An exciton in a square quantum well in a magnetic field

An electron and a hole with m_h/m_e = 1.5 lie between hard walls at z = 0 and 0.5. With p their relative momentum in the plane and r their distance, H = ½(p + A)² − 0.3∂²/∂z_e² − 0.2∂²/∂z_h² − 1/r, and A = (−y, x), in effective atomic units. In the continuum, enclose E, the lowest level with L_z = 0 that is even about the midplane, measured from 2π² + 1.

Bounds are rounded outwards (lower ones down, upper ones up), with the costs Δ rounded down, and θ and the lowest K up. Percentages come from the printed bounds, and the one after “at most” is rounded up.

With ρ the distance in the plane, 1/r ≤ 1/ρ, and dropping the diamagnetic term gives the two-dimensional level n = 1/2, E ≥ −2 − 1, the last term being B(L_z − 1)/2.

Subband n is sin(nπz/0.5). The next six pairs of electron and hole subbands of even parity, (2, 2), (1, 3), (3, 1), (2, 4), (3, 3) and (1, 5), cost 3, 16/5, 24/5, 39/5, 8 and 48/5 times 2π² more than the lowest, or at least Δ = 59.2, 63.1, 94.7, 153, 157 and 189. Hydrogen's ground state and the diamagnetic inequality give ⟨1/r⟩ ≤ √(2⟨K⟩) for the whole kinetic energy K. The ratio of that bound to K's excess over the threshold falls as K grows. So in the higher subbands it is greatest at their lowest K, about 80, where it's √160/59.2 ≤ θ = 0.22. So 0.78Δ is left after the attraction. Let V(ρ) be the elements of 1/r from the lowest subband, with V₁ the diagonal one. Keeping that subband alone, the planar well of depth V₁ bounds E from above. Completing a square with each higher subband's remaining cost gives the deeper well W = V₁ + ΣV²/(0.78Δ), which bounds it from below. The table shows three of the V. Its W sums five, unrounded, and charges the rest of the variance to the sixth Δ.
ρ | 1/ρ | V₁ | V to (2, 2) | V to (1, 3) | V to (3, 1) | variance of 1/r | W | 0.85/ρ + 0.23 + 0.5ρ²
0.02 | 50.0 | 16.0 | 6.4 | −3.3 | −3.3 | 160 | 18.0 | 42.7
0.03 | 33.3 | 13.7 | 4.9 | −2.6 | −2.6 | 78 | 14.7 | 28.6
0.05 | 20.0 | 10.8 | 3.2 | −1.7 | −1.7 | 27 | 11.2 | 17.2
0.08 | 12.5 | 8.34 | 2.0 | −1.1 | −1.1 | 8.2 | 8.48 | 10.9
0.1 | 10.0 | 7.26 | 1.5 | −0.80 | −0.80 | 4.3 | 7.33 | 8.74
0.2 | 5.00 | 4.37 | 0.46 | −0.26 | −0.26 | 0.37 | 4.38 | 4.50
0.3 | 3.33 | 3.10 | 0.19 | −0.11 | −0.11 | 0.063 | 3.10 | 3.11
0.5 | 2.00 | 1.94 | 0.053 | −0.031 | −0.031 | 0.0049 | 1.94 | 2.06
0.9 | 1.11 | 1.10 | 0.010 | −0.0061 | −0.0061 | 1.9e-4 | 1.10 | 1.58
1 | 1.00 | 0.992 | 0.0077 | −0.0045 | −0.0045 | 1.0e-4 | 0.992 | 1.58
The last column is proved to exceed W, so E ≥ −1 − 0.23 − 0.85²/(2·0.5²) ≥ −2.68. The mean squared separation along z is 0.25·(1/6 − 1/π²) ≈ 0.01634, so far out V₁ ≈ 1/ρ − 0.00817/ρ³.

Fine staircases put V₁'s level between −2.0551 and −2.0498, so E ≤ −2.0498. All the V² add up to the variance of 1/r in the lowest subband, so W's sum can stop after a few terms, with the remainder charged to the next Δ:
terms | next Δ | lower | gap/binding | seconds
0 | 59.2 | −2.0931 | 2.1% | 0.5
1 | 63.1 | −2.0914 | 2.0% | 0.5
2 | 94.7 | −2.0835 | 1.6% | 0.5
3 | 153 | −2.0783 | 1.4% | 0.5
5 | 189 | −2.0770 | 1.3% | 0.5
So one subband misses at most 1.4% of the binding energy, which is taken at the upper bound. The staircases' own error is 19% of the last gap.

The one-subband state has ⟨ρ⟩ ≈ 0.567 and ⟨V₁⟩ ≈ 2.55, and ⟨V²⟩/Δ is 0.46/59.2 ≈ 0.0078 for (2, 2), 0.13/63.1 ≈ 0.0021 for (1, 3), 0.13/94.7 ≈ 0.0014 for (3, 1), 0.047/153 ≈ 3.1e-4 for (2, 4) and 0.19/157 ≈ 0.0012 for (3, 3) (uncertified).

Scaling the width, with each E measured from its own subband:
width | θ | lower | upper | gap/binding
0.15 | 0.064 | −2.47992 | −2.47469 | 0.21%
0.3 | 0.13 | −2.2680 | −2.2552 | 0.57%
0.4 | 0.18 | −2.1631 | −2.1438 | 0.90%
0.5 | 0.22 | −2.0770 | −2.0498 | 1.3%
0.6 | 0.26 | −2.0053 | −1.9687 | 1.9%